Contact forces on a line: energy bounds for AAAAABB with masses 3 : 2

Particles on a continuous line, at zero total momentum, have H = Σpᵢ²/2mᵢ − Σgᵢⱼ δ(xᵢ − xⱼ), with ħ = 1, masses m_A = 3 and m_B = 2, and couplings g_AA = −1, g_AB = 4 and g_BB = −1. Like particles are bosons. Bound the bottom E of the spectrum of AAAAABB, and test its stability.

Bounds given as decimals are rounded outwards (lower ones down, upper ones up), and decimal values of ε down. Percentages come from the printed numbers.

Pairs. If the kinetic energy is shared out as Σaᵢⱼpᵢⱼ², with pᵢⱼ conjugate to xᵢ − xⱼ, each attractive pair contributes at least −g²/4a. With μ the reduced mass, the naive a = 1/(12μ) drops the pairs' overall motion, and Hall and Post's a = (mᵢ + mⱼ)/(2μΣm) does not. Their optimized version also mixes spectators' momenta into each pᵢⱼ (particles are numbered alphabetically). Percentages are gaps to the best upper bound, relative to its size.
The attractive pairs AB get a = 5/72 and E ≥ 10 × (−288/5) = −576 (504%), or a = 25/228 and E ≥ 10 × (−912/25) = −1824/5 (282%). With p₁₆ = (p₁ − p₆)/2 − (12/103)(p₂ + p₃ + p₄ + p₅) − (5/206)p₇, the shares can be a = 0.21892, rounded down, and E ≥ −182.72 (92%).

Orderings. Cut space into the orderings of the particles, and split each contact's g into shares y and y′ for the two orderings that meet there. In one ordering, give the particles numbers u that step up by y from left to right. Completing the squares |∂ᵢΨ + 2mᵢuᵢΨ|², with Σmu shifted to 0, absorbs those shares and leaves the energy ε = −2[Σmu² − (Σmu)²/Σm], so E ≥ min ε. One choice is y = g/2. Another is Barta's, 2mᵢuᵢ = −∂ᵢ ln ψ for ψ = exp(−Σκᵢⱼ|xᵢ − xⱼ|) with κ = μg, and then ε is ψ's local energy. Mirror images are counted together.
Here κ = −3/2 (AA), 24/5 (AB) and −1 (BB).
ordering | ε for y = g/2 | 2mu from ψ | its ε
AAAAABB | −362/19 | −18/5, −33/5, −48/5, −63/5, −78/5, 25, 23 | −3803/10
AAAABAB | −2525/19 | −18/5, −33/5, −48/5, −63/5, 77/5, −6, 23 | −12439/50
AAAABBA | −866/19 | −18/5, −33/5, −48/5, −63/5, 77/5, 67/5, 18/5 | −7879/50
AAABAAB | −2438/19 | −18/5, −33/5, −48/5, 29/5, −3, −6, 23 | −8647/50
AAABABA | −5918/19 | −18/5, −33/5, −48/5, 29/5, −3, 67/5, 18/5 | −4087/50
AAABBAA | −1118/19 | −18/5, −33/5, −48/5, 29/5, 19/5, 33/5, 18/5 | −2311/50
AABAAAB | −2061/19 | −18/5, −33/5, −19/5, 0, −3, −6, 23 | −7639/50
AABAABA | −4700/19 | −18/5, −33/5, −19/5, 0, −3, 67/5, 18/5 | −3079/50
AABABAA | −371 | −18/5, −33/5, −19/5, 0, 19/5, 33/5, 18/5 | −1303/50
ABAAAAB | −1394/19 | −18/5, −67/5, 3, 0, −3, −6, 23 | −1883/10
ABAAABA | −168 | −18/5, −67/5, 3, 0, −3, 67/5, 18/5 | −971/10
BAAAAAB | −23 | −23, 6, 3, 0, −3, −6, 23 | −559/2
Halving is limited by AABABAA, where u = (0, −1/2, 3/2, 7/2, 11/2, 15/2, 7) and E ≥ −2[1673/4 − (133/2)²/19] = −371 (289%). Barta's choice is limited by AAAAABB, and gives E ≥ −3803/10 (299%).

Best shares. Maximizing min ε, with y + y′ ≥ g at each contact, is a convex problem, whose solution is rounded here. The last column compares its multipliers with the orderings' probabilities in the best one-term trial state, each rounded so that they add up to 1.
ordering | y | ε | probability
AAAAABB | −0.27, −0.5, −0.5, −0.5, 5.08, −0.5 | −107.88 | 0.066 / 0.022
AAAABAB | −0.5, −0.5, −0.5, 3.46, −1.08, 3.32 | −107.84 | 0.085 / 0.042
AAAABBA | −0.5, −0.5, −0.5, 4.16, −0.5, 0.68 | −107.53 | 0.094 / 0.085
AAABAAB | −0.5, −0.5, 2.05, 0.54, −0.5, 3.89 | −107.80 | 0.095 / 0.066
AAABABA | −0.5, −0.5, 2.49, −0.16, 2.11, 0.11 | −107.84 | 0.106 / 0.132
AAABBAA | −0.5, −0.5, 3.07, −0.5, 1.89, −0.5 | −107.77 | 0.105 / 0.148
AABAAAB | −0.5, 0.77, 1.95, −0.5, −0.5, 4.19 | −107.53 | 0.097 / 0.082
AABAABA | −0.5, 1.01, 1.51, −0.5, 2.65, −0.19 | −108.08 | 0.112 / 0.165
AABABAA | −0.5, 1.35, 0.93, 0.93, 1.35, −0.5 | −107.33 | 0.056 / 0.093
ABAAAAB | −0.41, 3.23, −0.5, −0.5, −0.5, 4.35 | −108.00 | 0.092 / 0.073
ABAAABA | −0.35, 2.99, −0.5, −0.5, 2.99, −0.35 | −107.56 | 0.054 / 0.074
BAAAAAB | 4.41, −0.5, −0.5, −0.5, −0.5, 4.41 | −108.03 | 0.038 / 0.018
So E ≥ −108.08, and with six decimals in y, E ≥ −107.78 (13%, 0.1 s).

Upper bounds. The state exp(−Σ c × gap between neighbours) is continuous if each rate c depends only on the two groups that the gap separates, and an ordering then has weight Π1/c, as does its mirror image.
Barta's ψ has c = 18/5 (A|AAAABB), 23 (B|AAAAAB), 51/5 (AA|AAABB), 17 (AB|AAAAB), 48 (BB|AAAAA), 99/5 (AAA|AABB), 14 (AAB|AAAB) and 162/5 (ABB|AAAA), and the weighted mean of its ε gives E ≤ −74.39. Rates (8.9, 18, 17, 19, 37, 25, 20, 31) give −93.53, and a sum of six such terms gives −95.38 (11 s).

Result. The same method bounds the fragments, whose energies are the break-up thresholds. For the whole cluster, −107.78 ≤ E ≤ −95.38. The thresholds obey E(AAAABB) ≥ −86.93, E(AAABB) + E(AA) ≥ −64.37, E(AAAB) + E(AAB) ≥ −47.38 and E(AAAAB) + E(AB) ≥ −45.47, and the rest are no lower than the last, so AAAAABB is stable by at least 8.4.